Two electrons around a nucleus of mass 5 in two dimensions, antisymmetric: for which nuclear charges is there provably no bound state?

Electrons 1 and 2 move in a plane around a nucleus of mass 5, particle 3, whose charge Z > 0 need not be whole. Masses are in units of the electron's. The distances of 1 and 2 from the nucleus are a and b, and from each other u. ∇ acts on the coordinates of all three, each scaled by the square root of its mass, and the centre of mass is at rest. E is the bottom of the spectrum for states with orbital angular momentum 0 whose spatial wave function is antisymmetric in 1 and 2 and even under y → −y. In units of 1/Z bohr and Z² hartree, with λ = 1/Z,
  H = −∇²/2 + V, with V = −1/a − 1/b + λ/u.
With electron 2 in its lowest orbital and electron 1 far away, the energy is E₀ = −5/3, so E ≤ E₀. The task is to prove that E = E₀, so that nothing lies below this threshold, for as small a λ as possible, and without a basis set. For λ < 1 the far particle feels a net Coulomb attraction, which always binds it, so no proof can pass λ = 1. Variational calculations at six values of λ > 1 find no bound state (computed).

The configurations are |a − b| ≤ u ≤ a + b. The cosines of the triangle's angles at 1, 2 and 3 are c₁ = (a² + u² − b²)/(2au), c₂ = (b² + u² − a²)/(2bu) and c = (a² + b² − u²)/(2ab). If E < E₀, the lowest state is unique and has no nodes beyond those that its symmetry forces, so it is χ times a function of a, b and u that is symmetric in a and b, where χ = a² − b². As ∇²χ = 0, ∇²(χf) = χΔf, where Δf = ∇²f + 2∇χ·∇f/χ. Then
  |∇a|² = 6/5, |∇b|² = 6/5, |∇u|² = 2, ∇a·∇b = c/5, ∇a·∇u = c₁, ∇b·∇u = c₂, Δa = 6/(5a) + 4(1.2a − 0.2bc)/(a² − b²), Δb = 6/(5b) + 4(0.2ac − 1.2b)/(a² − b²), Δu = 6/u.

The local energy of φ = χ exp(−S₀ − S) is
  W = Hφ/φ = V + Δ(S₀ + S)/2 − |∇(S₀ + S)|²/2.
For any state ψ of this form, integration by parts gives ⟨ψ|H − W|ψ⟩ = ∫|∇ψ − ψ∇φ/φ|²/2 ≥ 0, so E ≥ inf W (Barta's inequality), and φ need not be normalizable. Here S must be finite inside the region. It may have cusps, but no kink across a surface, which would add a delta function to W. There is nothing to spare far away, so as a → ∞, φ must decay in b exactly as the orbital does, as exp(−5b/3). So fix S₀ = 5ab/(3(a + b)), which does that for either electron, and allow only terms in S that do not disturb it. Write
  u(W − E₀) = M + λ,
where M does not depend on λ. Then E = E₀ whenever λ ≥ −inf M. M is concave in the coefficients of S, so optimizing them is a convex problem with one constraint for each configuration, and only a few constraints are active. Adding a multiple of f to S changes M at the rate u(Δf/2 − ∇(S₀ + S)·∇f). It can raise the best bound by at most its coefficient times the sum of these rates, weighted by the active constraints' Lagrange multipliers. Limits are for ε → 0⁺. Where M diverges, the constraint is that its leading coefficient is not negative, and the rates are those of that coefficient. The rates use the printed coefficients. Multipliers and optimized values are only computed. The multipliers add up to 1, apart from those where M diverges, and negligible ones are left out. “Proved” means that M ≥ the bound, with its denominators cleared, was verified rigorously for all configurations by Bernstein subdivision. Proved bounds on M are rounded down, and the final limit on Z is rounded to the safe side.

With S = 0,
  M = −u/a − u/b + 5u/3 + u(4a² − 9ab + 4b² − u²)/(3ab(a + b)) − 5u(6a⁴ + a³b + ab³ − abu² + 6b⁴)/(18(a + b)⁴).
Start with S = α ln(5 + a + b).
With α = 2.3, M ≥ −3.7 is proved, which covers λ ≥ 3.7.
At the optimum, the active constraints are:
  (1) a = 0.5ε, b = 0.5ε, u = ε (both at 3, in line on opposite sides of 3): M → 0.88α − 17/3, multiplier 0.54
  (2) a = 1/ε + 0.46, b = 0.46, u = 1/ε (particle 1 far away, in line on the same side of 3): M → −71α/69 − 19/15, multiplier 0.46

Each new term comes from a scan of simple ones, whose constants, like that in the starting S, are sized from a computed bound state of a related system. Every candidate in turn is added, with all the coefficients roughly optimized, and one is picked by how much it narrows the gap to λ = 1, with a penalty for a long Δf. The other candidates shown are sampled afterwards, favouring those that gain, but leaving out any that beat it or nearly tie. Pairs of the candidates shown are tried too, though some may be skipped. A pair is kept only if it looks clearly better than those tried that include the term picked and have no tiny coefficient. The search also tries dropping a term that it added earlier, or changing any constant in it. These tries are reported only when they are adopted.

Round 1. About 60 candidates are tried for a term βf, including these:
  f = ab(a² + b² − u²)/(2 + a + b)³.
  f = a²b²/(20 + a + b)⁴.
  f = u²/(2 + a + b)², Δf = 16/(2 + a + b)² − 12u²/(5a(2 + a + b)³) − 12u²/(5b(2 + a + b)³) − 8u(c₁ + c₂)/(2 + a + b)³ − 8u²(1.2a − 0.2bc)/((2 + a + b)³(a² − b²)) − 8u²(0.2ac − 1.2b)/((2 + a + b)³(a² − b²)) + 12u²(6 + c)/(5(2 + a + b)⁴).
  f = a³b³/(a + b)⁵, Δf = 2ab(27a⁴ − 41a³b − 36a²b² − 41ab³ − 10abu² + 27b⁴)/(5(a + b)⁷).
  f = (a − b)²/((20 + a + b)(20 + u)).
  f = 1/(2 + u), Δf = 4/(2 + u)³ − 6/(u(2 + u)²).
With all the coefficients optimized again:
  f | rates at (1), (2) | weighted sum | best β | bound
  ab(a² + b² − u²)/(2 + a + b)³ | 0, −0.08 | −0.037 | no gain (meaning under about 1% of what is left to gain)
  a²b²/(20 + a + b)⁴ | 0, 0 | 0 | no gain
  u²/(2 + a + b)² | 0, 5.4 | 2.5 | 0.033 | −3.56
  a³b³/(a + b)⁵ | −0.33, 0 | −0.18 | −1.5 | −3.48
  (a − b)²/((20 + a + b)(20 + u)) | 0, 0.087 | 0.040 | no gain
  1/(2 + u) | −0.75, 0 | −0.41 | −1.2 | −3.32
Keep 1/(2 + u), so that S = α ln(5 + a + b) + β/(2 + u).
With β = −1 and α = 2, M ≥ −3.4 is proved, which covers λ ≥ 3.4.
At the optimum, the active constraints are:
  (1) a = 1/ε + 0.410424, b = 0.410424, u = 1/ε + 0.82 (particle 1 far away, 176° apart as seen from 3): multiplier 0.72
  (2) a = 1.615, b = 0.235, u = 1.85 (in line on opposite sides of 3): multiplier 0.21
  (3) a = 0.2, b = 0.2, u = 0.4 (in line on opposite sides of 3): multiplier 0.07

Round 2. About 60 candidates are tried for a term γf, including these:
  f = u/(5 + a + b)², Δf = 6/(u(5 + a + b)²) − 4(c₁ + c₂)/(5 + a + b)³ − 12u/(5a(5 + a + b)³) − 12u/(5b(5 + a + b)³) − 8u(1.2a − 0.2bc)/((5 + a + b)³(a² − b²)) − 8u(0.2ac − 1.2b)/((5 + a + b)³(a² − b²)) + 12u(6 + c)/(5(5 + a + b)⁴).
  f = ln(50 + a + b + u), Δf = 6/(5a(50 + a + b + u)) + 6/(5b(50 + a + b + u)) + 6/(u(50 + a + b + u)) + 4(1.2a − 0.2bc)/((50 + a + b + u)(a² − b²)) + 4(0.2ac − 1.2b)/((50 + a + b + u)(a² − b²)) − 2(11 + c + 5c₁ + 5c₂)/(5(50 + a + b + u)²).
  f = ln(2 + a + b), Δf = 6/(5a(2 + a + b)) + 6/(5b(2 + a + b)) + 4(1.2a − 0.2bc)/((2 + a + b)(a² − b²)) + 4(0.2ac − 1.2b)/((2 + a + b)(a² − b²)) − 2(6 + c)/(5(2 + a + b)²).
  f = ab/(2 + a + b)².
  f = (a − b)²/(2 + u)².
  f = ln(10 + a + b + u), Δf = 6/(5a(10 + a + b + u)) + 6/(5b(10 + a + b + u)) + 6/(u(10 + a + b + u)) + 4(1.2a − 0.2bc)/((10 + a + b + u)(a² − b²)) + 4(0.2ac − 1.2b)/((10 + a + b + u)(a² − b²)) − 2(11 + c + 5c₁ + 5c₂)/(5(10 + a + b + u)²).
With all the coefficients optimized again:
  f | rates at (1), (2), (3) | weighted sum | best γ | bound
  u/(5 + a + b)² | 0, −0.072, 0.049 | −0.012 | −11 | −3.27
  ln(50 + a + b + u) | −0.93, 0.052, 0.11 | −0.65 | no gain
  ln(2 + a + b) | −0.21, 0.83, 1.4 | 0.12 | 3.5 | −3.27
  ab/(2 + a + b)² | −0.54, −0.082, −0.026 | −0.41 | −1.2 | −3.08
  (a − b)²/(2 + u)² | 5.1, 1.0, 0.58 | 3.9 | 0.0064 | −3.29
  ln(10 + a + b + u) | −0.93, 0.18, 0.53 | −0.59 | no gain
Keep ab/(2 + a + b)², so that S = α ln(5 + a + b) + β/(2 + u) + γab/(2 + a + b)².
With γ = −1, β = −1 and α = 2.3, M ≥ −3.2 is proved, which covers λ ≥ 3.2.
At the optimum, the active constraints are:
  (1) a = 1/ε + 0.3, b = 0.3, u = 1/ε (particle 1 far away, in line on the same side of 3): M → −α/3 − 7/3, multiplier 0.64
  (2) a = 2.59, b = 0.21, u = 2.8 (in line on opposite sides of 3): multiplier 0.25
  (3) a = 0.185, b = 0.185, u = 0.37 (in line on opposite sides of 3): multiplier 0.11

Round 3. About 60 candidates are tried for a term δf, including these:
  f = ln(50 + a² + b²), Δf = 4(1200 + 17a² + 17b² + u²)/(5(50 + a² + b²)²).
  f = a²b²/(2 + a + b)³.
  f = ab/(20 + a + b)².
  f = ab(a² + b² − u²)/(20 + a + b)³.
  f = u²/(20 + a + b)².
  f = ab(a² + b² − u²)/(a + b)³, Δf = 6(3a⁶ − 8a⁵b − 7a⁴b² − 3a⁴u² − 12a³b³ + 7a³bu² − 7a²b⁴ + 12a²b²u² − 8ab⁵ + 7ab³u² + abu⁴ + 3b⁶ − 3b⁴u²)/(5ab(a + b)⁵).
With all the coefficients optimized again:
  f | rates at (1), (2), (3) | weighted sum | best δ | bound
  ln(50 + a² + b²) | −0.67, 0.40, 0.065 | −0.32 | −7.2 | −3.00
  a²b²/(2 + a + b)³ | 1.2, 0.20, 0.0011 | 0.82 | 1.6 | −1.86
  ab/(20 + a + b)² | 0, 0.0082, 0.00015 | 0.0021 | no gain
  ab(a² + b² − u²)/(20 + a + b)³ | 1.2, −0.0025, −0.0000027 | 0.77 | 0.10 | −3.01
  u²/(20 + a + b)² | 4, −0.029, 0.0056 | 2.6 | 0.10 | −3.00
  ab(a² + b² − u²)/(a + b)³ | 1.2, −0.60, 2.3 | 0.87 | 0.12 | −3.02
Keep a²b²/(2 + a + b)³, so that S = α ln(5 + a + b) + β/(2 + u) + γab/(2 + a + b)² + δa²b²/(2 + a + b)³.
With δ = 1.6, γ = −3.9, β = −1 and α = 4.1, M ≥ −1.91 is proved, which covers λ ≥ 1.91.
At the optimum, the active constraints are:
  (1) a = 1/ε + 0.61, b = 0.61, u = 1/ε (particle 1 far away, in line on the same side of 3): M → −247α/183 − 62γ/61 − δ/25 − 4/15, multiplier 0.6
  (2) a = 1.985, b = 0.205, u = 2.19 (in line on opposite sides of 3): multiplier 0.23
  (3) a = 0.25, b = 0.25, u = 0.5 (in line on opposite sides of 3): multiplier 0.17
  (4) a = 10 + ε, b = ε, u = 10 (particle 2 at 3, in line on the same side of 3): εM → 2α/5 + 5γ/12, multiplier 1.5

Round 4. About 60 candidates are tried for a term ηf, including these:
  f = (a − b)²/(2 + u)².
  f = ab(a² + b² − u²)/(2 + a + b)⁴.
  f = (a − b)²/(20 + u)².
  f = ln(5 + a + b + u), Δf = 6/(5a(5 + a + b + u)) + 6/(5b(5 + a + b + u)) + 6/(u(5 + a + b + u)) + 4(1.2a − 0.2bc)/((5 + a + b + u)(a² − b²)) + 4(0.2ac − 1.2b)/((5 + a + b + u)(a² − b²)) − 2(11 + c + 5c₁ + 5c₂)/(5(5 + a + b + u)²).
With all the coefficients optimized again:
  f | rates at (1), (2), (3), (4) | weighted sum | best η | bound
  (a − b)²/(2 + u)² | −2.0, 0.80, 0.67, −0.83 | −2.1 | −0.31 | −1.38
  ab(a² + b² − u²)/(2 + a + b)⁴ | 0, −0.023, 0.0023, 0 | −0.0049 | no gain
  (a − b)²/(20 + u)² | −2.0, 0.019, 0.010, −0.13 | −1.4 | −0.21 | −1.67
  ln(5 + a + b + u) | 0.16, 0.13, 0.78, 0.24 | 0.62 | 1.1 | −1.42
Keep (a − b)²/(2 + u)², so that S = α ln(5 + a + b) + β/(2 + u) + γab/(2 + a + b)² + δa²b²/(2 + a + b)³ + η(a − b)²/(2 + u)².
With η = −0.3, δ = 1.64, γ = −6.2, β = 0.7 and α = 5.85, M ≥ −1.4 is proved, which covers λ ≥ 1.4.
At the optimum, the active constraints are:
  (1) a = 14.49, b = 0.39, u = 14.56 (100° apart as seen from 3): multiplier 0.67
  (2) a = 1/ε + 1.25, b = 1.25, u = 1/ε (particle 1 far away, in line on the same side of 3): M → −139α/75 − 1.52γ − 2.6δ − 0.96η + 4, multiplier 0.15
  (3) a = 0.16, b = 0.16, u = 0.32 (in line on opposite sides of 3): multiplier 0.09
  (4) a = 9.815, b = 0.155, u = 9.97 (in line on opposite sides of 3): multiplier 0.09
  (5) a = 10 + ε, b = ε, u = 10 (particle 2 at 3, in line on the same side of 3): εM → 2α/5 + 5γ/12 − 5η/6, multiplier 1

Round 5. About 55 candidates are tried for a term ζf, including these:
  f = 1/(5 + u), Δf = 4/(5 + u)³ − 6/(u(5 + u)²).
  f = ab/(2 + a + b)³.
  f = ln(10 + (a − b)²), Δf = −2(90a² − 480ab + 90b² − 30u² + 7a⁴ − 38a³b + 62a²b² − a²u² − 38ab³ + 2abu² + 7b⁴ − b²u²)/(5ab(10 + a² − 2ab + b²)²).
  f = ab/(5 + a + b)³.
With all the coefficients optimized again:
  f | rates at (1), (2), (3), (4), (5) | weighted sum | best ζ | bound
  1/(5 + u) | 0.020, 0, −0.074, 0.085, 0 | 0.014 | 5.5 | −1.34
  ab/(2 + a + b)³ | −0.027, 0, −0.013, 0.088, 0.035 | 0.024 | 1.4 | −1.36
  ln(10 + (a − b)²) | 0.57, 2.4, 0.27, −3.4, −1.1 | −0.64 | −0.40 | −1.24
  ab/(5 + a + b)³ | −0.016, 0, −0.00027, 0.047, 0.018 | 0.011 | 3.8 | −1.36
Keep ln(10 + (a − b)²), so that S = α ln(5 + a + b) + β/(2 + u) + γab/(2 + a + b)² + δa²b²/(2 + a + b)³ + η(a − b)²/(2 + u)² + ζ ln(10 + (a − b)²).
With ζ = −0.4, η = −0.23, δ = 1.6, γ = −7.26, β = 0.5 and α = 6.06, M ≥ −1.26 is proved, which covers λ ≥ 1.26.
At the optimum, the active constraints are:
  (1) a = 11.82, b = 0.62, u = 12.02 (107° apart as seen from 3): multiplier 0.69
  (2) a = 168.42, b = 0.42, u = 168 (in line on the same side of 3): multiplier 0.18
  (3) a = 0.235, b = 0.235, u = 0.47 (in line on opposite sides of 3): multiplier 0.13
  (4) a = 25 + ε, b = ε, u = 25 (particle 2 at 3, in line on the same side of 3): εM → α/2 + 125γ/243 − 150ζ/127 − 250η/243, multiplier 1.2

Round 6. Try other constants in the term (a − b)²/(2 + u)², written as (a − b)²/(k + u)²:
  k = 0.3: −1.620
  k = 1: −1.343
  k = 5: −1.193
  k = 10: −1.298
Keep k = 5, so that S = α ln(5 + a + b) + β/(2 + u) + γab/(2 + a + b)² + δa²b²/(2 + a + b)³ + η(a − b)²/(5 + u)² + ζ ln(10 + (a − b)²).
With ζ = −0.54, η = −0.26, δ = 1.6, γ = −7.5, β = 0.5 and α = 6.02, M ≥ −1.201 is proved, which covers λ ≥ 1.201.
At the optimum, the active constraints are:
  (1) a = 22.79, b = 0.59, u = 22.52 (62° apart as seen from 3): multiplier 0.59
  (2) a = 3.05, b = 0.75, u = 3.8 (in line on opposite sides of 3): multiplier 0.2
  (3) a = 1/ε + 0.45, b = 0.45, u = 1/ε + 0.9 (particle 1 far away, in line on opposite sides of 3): M → −α/3 − 2γ/3 + 3δ/5 + 2ζ + 16η/3 − 8/3, multiplier 0.12
  (4) a = 0.215, b = 0.215, u = 0.43 (in line on opposite sides of 3): multiplier 0.09
  (5) a = 17 + ε, b = ε, u = 17 (particle 2 at 3, in line on the same side of 3): εM → 51α/110 + 867γ/1805 − 1734ζ/1495 − 867η/1210, multiplier 1.4

Round 7. About 40 candidates are tried for a term κf, including these:
  f = ln(50 + a² + b²).
  f = ln(50 + a + b + u).
  f = (a² + b² − u²)/(2 + a + b)³.
  f = 1/(2 + a + b), Δf = −6/(5a(2 + a + b)²) − 6/(5b(2 + a + b)²) − 4(1.2a − 0.2bc)/((2 + a + b)²(a² − b²)) − 4(0.2ac − 1.2b)/((2 + a + b)²(a² − b²)) + 4(6 + c)/(5(2 + a + b)³).
  f = ab/((2 + a + b)(a + b)), Δf = (32a² − 72ab + 32b² − 8u² + 30a³ − 78a²b − 78ab² − 6au² + 30b³ − 6bu² + 7a⁴ − 20a³b − 34a²b² − a²u² − 20ab³ − 4abu² + 7b⁴ − b²u²)/(5ab(2 + a + b)³(a + b)).
  f = a²b²/(2 + a + b)⁴.
With all the coefficients optimized again:
  f | rates at (1), (2), (3), (4), (5) | weighted sum | best κ | bound
  ln(50 + a² + b²) | −0.44, 0.27, 0.67, 0.073, 0 | −0.12 | −0.77 | −1.129
  ln(50 + a + b + u) | −0.126, −0.127, −1, 0.104, 0.121 | −0.041 | −0.74 | −1.175
  (a² + b² − u²)/(2 + a + b)³ | −0.061, 0.26, 0, 0.13, 0 | 0.028 | 1.2 | −1.176
  1/(2 + a + b) | 0.046, 0.10, 0, −0.51, −0.028 | −0.038 | −0.74 | −1.179
  ab/((2 + a + b)(a + b)) | −0.89, −0.68, −0.67, −0.61, 0.54 | −0.040 | −0.69 | −1.172
  a²b²/(2 + a + b)⁴ | −0.0035, −0.040, 0, 0.00017, 0 | −0.010 | −3.5 | −1.173
Keep ln(50 + a² + b²), so that S = α ln(5 + a + b) + β/(2 + u) + γab/(2 + a + b)² + δa²b²/(2 + a + b)³ + η(a − b)²/(5 + u)² + ζ ln(10 + (a − b)²) + κ ln(50 + a² + b²).
With κ = −0.8, ζ = −0.44, η = −0.16, δ = 1.6, γ = −7.5, β = 1.1 and α = 6.423, M ≥ −1.134 is proved, which covers λ ≥ 1.134.

In all, S = 6.423 ln(5 + a + b) + 1.1/(2 + u) − 7.5ab/(2 + a + b)² + 1.6a²b²/(2 + a + b)³ − 0.16(a − b)²/(5 + u)² − 0.44 ln(10 + (a − b)²) − 0.8 ln(50 + a² + b²)
proves that no such state lies below the threshold if Z ≤ 0.881.